Is there a complete gap above band 1 of a hexagonal lattice with plane group p6mm?

An atom in the infinite continuum has H = −∇² + V with

V = −0.4 [cos x + cos y + cos(x − y)] − 0.2 [cos(2x − y) + cos(x − 2y) + cos(x + y)].

The coordinates are the phases bᵢ·r of the cell's reciprocal basis, so ∇² = ∂x² + ∂x∂y + ∂y², with energies in units of ħ²b₁²/2m. Reciprocal vectors G = (h, j) have integer entries, and |G|² = h² + hj + j². Bound Δ = min E₂(k) − max E₁(k), over the whole Brillouin zone of the primitive cell.

Bounds are rounded outwards (lower ones down, upper ones up), and squared distances are rounded up. Percentages and bounds on Δ come from the printed numbers, unless marked “before rounding” or “by slope”.

Term by term, V ≥ v = −(0.4×3 + 0.2×3) = −1.8. Treated as separate oscillators (uncertified), the wells give Δ ≈ 1.2.

well at (in units of π) | per primitive cell | V | curvatures κ | quanta √(2κ) | lowest level
(0, 0) | 1 | −1.80 | 1.50, 1.50 | 1.73, 1.73 | −0.07
(2/3, 4/3) | 2 | 0 | 0.600, 0.600 | 1.10, 1.10 | 1.10

Symmetry and time reversal leave 1/12 of the zone, a triangle with corners Γ = (0, 0), M = (1/2, 0) and K = (1/3, 1/3), where |k|² ≤ 1/3. Plane waves up to a cutoff give upper bounds. On the rest H(k) ≥ d(G) = (|G| − |k|max)² − 1.8. If every d exceeds 0.8, subtracting Σ V|G⟩⟨G|V/(d − 0.8) over them (Schur) gives a lower matrix, whose levels below 0.8 are lower bounds at every k. Where a coarse search puts the edges, the two matrices give:

G² up to | waves | least d | E₁ at K | E₂ at M
3 | 13 | (√4 − 0.577)² − 1.8 ≈ 0.2 | ≤ −0.311, no lower bound | ≤ 0.411, no lower bound
4 | 19 | (√7 − 0.577)² − 1.8 ≈ 2.5 | [−0.394, −0.358] | [0.373, 0.391]
13 | 55 | (√16 − 0.577)² − 1.8 ≈ 9.9 | [−0.370515, −0.370497] | [0.383626, 0.383636]

With 55 waves, the symmetry points and corners show that Δ ≤ 0.384 + 0.371 = 0.755:

k | levels for V = 0 | E₁ | E₂
Γ | 0, 1 (×6) | [−0.410, −0.409] | [0.668, 0.669]
M | 1/4 (×2) | [−0.376, −0.374] | [0.383, 0.384]
K | 1/3 (×3) | [−0.371, −0.370] | [0.460, 0.461]

In between, use that H(k) − |k|² is affine in k. Cut the domain into six cells and freeze the lowest state of each centre. Its energy is at least E₁ and convex in k, so the corners prove E₁ ≤ −0.339, as the worst cell keeps the better bound that the same test gave on a larger cell, from which it was cut:

corners | top Ritz value there | bound kept from a larger cell
Γ, (1/4, 0), (1/6, 1/6) | −0.386, −0.385, −0.374 | –
(1/6, 1/6), (1/3, 1/12), K | −0.369, −0.370, −0.334 | −0.339 on (1/6, 1/6), M, K
(1/4, 0), (1/3, 1/12), (1/6, 1/6) | −0.386, −0.371, −0.382 | –
(1/4, 0), M, (1/3, 1/12) | −0.374, −0.354, −0.377 | –
(1/3, 1/12), (5/12, 1/6), K | −0.361, −0.370, −0.352 | –
(1/3, 1/12), M, (5/12, 1/6) | −0.370, −0.368, −0.365 | –

For E₂, cut the domain afresh, and in each cell add to the lower matrix a large multiple of the projector on the centre's lowest state. That has rank one, so the least eigenvalue μ is still at most E₂. For any point c, μ − |k − c|² is concave in k, so its least value at the corners bounds the whole cell. With rounded entries this gives E₂ ≥ 0.375:

corners | μ there | c | squared distance to c | least difference
Γ, (1/4, 0), (1/6, 1/6) | 0.667, 0.476, 0.455 | (1/6, 1/6) | 0.084, 0.021, 0 | 0.455
(1/6, 1/6), (1/3, 1/12), K | 0.450, 0.412, 0.428 | (0.33, 0.18) | 0.030, 0.010, 0.025 | 0.402
(1/4, 0), (1/3, 1/12), (1/6, 1/6) | 0.479, 0.405, 0.464 | (1/3, 1/12) | 0.021, 0, 0.021 | 0.405
(1/4, 0), (3/8, 0), (1/3, 1/12) | 0.474, 0.407, 0.410 | (0.37, 0.02) | 0.018, 0.001, 0.004 | 0.406
(1/3, 1/12), M, K | 0.403, 0.381, 0.435 | (0.47, 0.06) | 0.017, 0.003, 0.057 | 0.378
(3/8, 0), M, (1/3, 1/12) | 0.407, 0.375, 0.410 | M | 0.016, 0, 0.021 | 0.375

Conversely, E₁ ≥ −0.370515 at K and E₂ ≤ 0.383636 at M, so Δ ≤ 0.754151. The slack is the distance to that, as a share of its size. Now bisect the worst cell repeatedly, each half keeping its parent's bound if that is better. Here the corner values and distances aren't rounded. For comparison, the last column uses only that √(E + 1.8) has slope at most 1 in k, with at least as many cells.

cells | max E₁ ≤ | min E₂ ≥ | Δ ≥ | slack | time | Δ ≥, by slope
1 + 1 | −0.295 | 0.348 | 0.643 | 15% | 6 ms | −1.049
6 + 6 | −0.339 | 0.375 | 0.714 | 5.3% | 47 ms | −0.108
24 + 24 | −0.3683 | 0.3836 | 0.7519 | 0.30% | 0.2 s | 0.388
100 + 24 | −0.370493 | 0.383617 | 0.754110 | 0.0054% | 0.4 s | 0.591

So 0.754110 ≤ Δ ≤ 0.754151, and the gap is complete. Before rounding, the cutoff's uncertainty in the two levels behind the upper bound makes up 67% of this interval. Discarding the cells whose bounds rule them out puts the maximum within 0.024 of K and the minimum within 0.019 of M, up to symmetry, so the gap is indirect. The oscillator estimate is about 1.6 times the gap.

The same proof at other depths gives:

V scaled by | max E₁ | min E₂ | Δ
0.25 | [0.211, 0.212] | [0.296, 0.297] | [0.084, 0.086]
0.5 | [0.050, 0.051] | [0.336, 0.337] | [0.285, 0.287]
0.75 | [−0.147, −0.146] | [0.366, 0.367] | [0.512, 0.514]
1 | [−0.370515, −0.370493] | [0.383617, 0.383636] | [0.754110, 0.754151]